A spin-1 Coulomb problem with spin–orbit coupling along one axis, in a Zeeman field

In effective atomic units, H = ½p² + 0.4S_yp_z − S_z − 1/r, with spin-1 matrices S. Enclose E, the lowest level with L_z = m = 1 and even parity under z → −z combined with 2S_z² − 1, in the 3D continuum.

Bounds are rounded outwards (lower ones down, upper ones up). Gaps and percentages come from the printed numbers.

Without the attraction, H₀ has the lowest band ½p² − √((0.4p_z)² + 1²). At its minimum the spin lies along the field, and the energy is E₀ = −1.

Absorbing the coupling into a matrix gauge field costs at most 0.16/2, so the diamagnetic inequality at m = 1 gives E ≥ −0.125 − 0.08 − 1 = −1.205. Giving 0.42p² to the attraction puts its lowest level in this sector, n = 2, at −0.125/0.84. Then the band of H₀ − 0.42p² starts at −1. Together, E ≥ −1.1489. From above, the trial function r e^(−λr) with nℓ, spin = 2p, +1 has ⟨H⟩ = 0.5λ² − 0.5λ − 1, and λ = 0.5 gives E ≤ −1.125.

To prove E ≥ ε, show that H − ε has no negative eigenvalue. For a share t of the kinetic energy, write H − ε = [t(p² + λ²)/2 − 1/r] + W. The bracket is diagonal in the Sturmians, which are Coulomb functions with the common exponent λ and ⟨1/r⟩ = 1. Its entries are tλn − 1, with n = radial nodes + ℓ + 1, so only the first few are negative. If W ≥ 0, then W ≥ WP(PWP)⁻¹PW for any projector P (Aronszajn), and with P on a few Sturmians that leaves a finite matrix.

Now P takes all Sturmians with n ≤ N. The upper bound is Rayleigh–Ritz's in the same shells, with its own λ, and both are checked in interval arithmetic.
N | functions | λ | t | lower | upper | gap/binding | seconds, given λ
2 | 2 | 0.6 | 0.79 | −1.144 | −1.1250 | 0.15 | 0.009
3 | 5 | 0.65 | 0.61 | −1.12940 | −1.12842 | 0.0076 | 0.009
4 | 10 | 0.65 | 0.6 | −1.12886 | −1.128699 | 0.0013 | 0.009
6 | 24 | 0.65 | 0.6 | −1.1287432 | −1.12874111 | 1.6e-5 | 0.01
8 | 44 | 0.8 | 0.4 | −1.128741562 | −1.128741518 | 3.4e-7 | 0.01
The binding energy obeys 0.128741518 ≤ E₀ − E ≤ 0.128741562, and relative gaps use its lower end. The earlier lower bounds fall short of the best upper one by 59% (diamagnetic inequality) and 16% (shared kinetic energy).

Keeping only the lowest angular momenta, at N = 6 and the same λ, with t searched afresh:
max ℓ | its weight in ψ at N = 8 (uncertified) | lower | upper
1 | 0.99557 | −1.150 | −1.1249
2 | 0.00351 | −1.12906 | −1.12859
3 | 9.1e-4 | −1.128774 | −1.1287349
4 | 5.3e-6 | −1.1287435 | −1.12874091

The best Ritz function's moments (uncertified), with the first trial's in brackets, are ⟨1/r⟩ ≈ 0.257 (0.250), ⟨r⟩ ≈ 4.87 (5.00), ⟨S_yp_z⟩ ≈ −0.0200 (0) and ⟨S_z⟩ ≈ 0.996 (1.00).

Other levels, bounded the same way:
sector | level | lower | upper | level − E ≥ | ≤
m = 0, even parity | 1 | −1.51504 | −1.51503 | −0.38630 | −0.38628
m = 0, odd parity | 1 | −1.14228 | −1.14226 | −0.01354 | −0.01351
m = 1, odd parity | 1 | −1.05981 | −1.05980 | 0.06893 | 0.06895

Varying the Zeeman field:
Zeeman field | E₀ | binding at least | at most
0 | −0.08 | 0.12499 | 0.12501
0.5 | −0.5 | 0.13213 | 0.13214
1 | −1 | 0.12874 | 0.12875
2 | −2 | 0.12692 | 0.12693
4 | −4 | 0.12597 | 0.12599
So the binding energy isn't monotonic in it.